Certifying the spin gap of a 10-site piece of the triangular lattice in the extended Hubbard model

The sites, with one orbital each, lie on a triangular grid:

   1
 2   3   4   5
           6   7
     8   9
      10

The 13 nearest-neighbour bonds are 1–2–…–7, 8–9–10, 1–3, 4–6, 5–7, 6–9 and 8–10. The Hamiltonian is H = −t Σ hᵢⱼ + U Σ nᵢ↑nᵢ↓ + V Σ (nᵢ − 1)(nⱼ − 1), where hᵢⱼ = Σσ (c†ᵢσ cⱼσ + h.c.) hops along a bond. Here t = 1, U = 3 and V = 0.5 on the bonds, so energies are in units of t.

For 11 electrons in this finite lattice model, E(S) is the lowest energy with total spin S. Which spin lies lowest, and by how much?

Bounds are rounded outwards (lower ones down, upper ones up). Gaps and percentages come from the rounded numbers.

The one-electron levels are −2.865, −2.124, −1.852, −0.195, 0.425, 1 (three times), 1.567 and 2.043, so 11 free electrons leave an open shell, with one in the three orbitals at 1. That level is spanned by |1⟩ − |2⟩, |1⟩ − |3⟩ + |5⟩ − |7⟩ and |8⟩ − |10⟩. The table has the first four of the five possible spins.

S | multiplets | free electrons | E(S) ≤ (Lanczos vector)
1/2 | 27,720 | −12.22 | −5.425
3/2 | 19,800 | −11.65 | −5.133
5/2 | 4,950 | −10.45 | −4.562
7/2 | 440 | −7.03 | −2.415

The trial states suggest Δ = E(3/2) − E(1/2) ≈ 0.292, but a positive lower bound on Δ needs a lower bound on E(3/2) above −5.425. We minimize ⟨H⟩ over moments for which ⟨A†B⟩ is a positive semidefinite matrix, and verify the dual solution in interval arithmetic. The sector enters as ⟨A†Z⟩ = 0 for Z = Σnᵢ − 11 and the total Sᶻ − S and S⁺, which annihilate a multiplet's top state. Moments are averaged over the four permutations of the sites that preserve H. Rung 0 draws A and B from 1, cᵢσ, nᵢ, nᵢ↑nᵢ↓, cᵢ↑cᵢ↓ and the spins Sᵢ, and each later rung adds a family, all together with adjoints, spin-rotated images and i ↔ j.

rung | added | moments | seconds | E(1/2) ≥ | E(3/2) ≥ | Δ ≥ | Δ ≤
0 | – | 408 and 408 | 0.3 | −9.507 | −8.854 | −3.429 | 4.374
1 | nᵢ↓cᵢ↑ on the 10 sites | 584 and 584 | 0.5 | −7.122 | −6.620 | −1.195 | 1.989
2 | c†c and cc on all 45 pairs (the D, Q and G conditions) | 4118 and 4118 | 97 | −5.750 | −5.391 | 0.034 | 0.617

Rung 2 is the first to prove Δ > 0, and the last bracket is 200% as wide as the expected gap. For the other spins, rung 2 without the condition on S⁺ gives E(S) ≥ −4.619 for all S ≥ 5/2. So the ground state is a doublet, and these bounds put every other spin at least 0.034 higher. The differences of each rung's two lower bounds, 0.502 and 0.359 from rung 1 on, are only estimates. At rung 1, a rotation-invariant mixture with only ⟨S²⟩ ≥ 15/4 has 312 moments and gives E(3/2) ≥ −7.182, a loss of 0.562. Keeping Sᶻ = 3/2 but dropping the condition on S⁺ gives −6.620, with no loss at these digits.

Some uncertified moments at rung 2, beside the symmetry-averaged trial states', are:

moment | S = 1/2, optimum | S = 1/2, trial | S = 3/2, optimum | S = 3/2, trial
⟨Sᶻ₁⟩ | 0.131 | 0.280 | 0.189 | 0.286
⟨Sᶻ₃⟩ | 0.011 | −0.018 | 0.045 | −0.023
⟨Sᶻ₄⟩ | −0.010 | −0.013 | 0.010 | −0.004
⟨Sᶻ₅⟩ | 0.044 | 0.012 | 0.200 | 0.162
⟨Sᶻ₆⟩ | 0.014 | 0.004 | 0.119 | 0.178
⟨Sᶻ₇⟩ | 0.020 | −0.039 | 0.114 | −0.076
⟨Sᶻ₈⟩ | 0.078 | −0.001 | 0.305 | 0.352
⟨Sᶻ₉⟩ | 0.003 | −0.006 | 0.025 | −0.013
⟨h₁₂⟩ | 0.775 | 0.443 | 0.771 | 0.392
⟨h₁₃⟩ | 0.822 | 0.967 | 0.805 | 1.006
⟨h₃₄⟩ | 1.147 | 1.147 | 1.120 | 1.084
⟨h₄₅⟩ | 0.821 | 0.874 | 0.789 | 0.807
⟨h₄₆⟩ | 0.604 | 0.584 | 0.628 | 0.708
⟨h₅₆⟩ | 0.486 | 0.430 | 0.654 | 0.608
⟨h₅₇⟩ | 1.060 | 1.276 | 0.820 | 1.138
⟨h₆₇⟩ | 0.675 | 0.589 | 0.783 | 0.697
electrons per orbital at −0.195 | 1.799 | 1.876 | 1.707 | 1.837
electrons per orbital at 0.425 | 1.513 | 1.761 | 1.040 | 0.994
electrons per orbital at 1.000 | 0.544 | 0.444 | 0.746 | 0.729
electrons per orbital at 1.567 | 0.154 | 0.137 | 0.127 | 0.092
electrons per orbital at 2.043 | 0.115 | 0.085 | 0.097 | 0.069

For other values of V the first rungs give these lower bounds on Δ.

V | E(1/2) ≤ | E(3/2) ≤ | difference | rung 1 | rung 2
0 | −4.889 | −4.602 | 0.287 | −0.887 | −0.054
0.375 | −5.279 | −4.989 | 0.290 | −1.114 | 0.013
0.75 | −5.744 | −5.448 | 0.296 | −1.372 | 0.076
1.5 | −7.033 | −6.684 | 0.349 | −2.044 | 0.223
3 | −12.457 | −11.538 | 0.919 | −3.093 | 0.601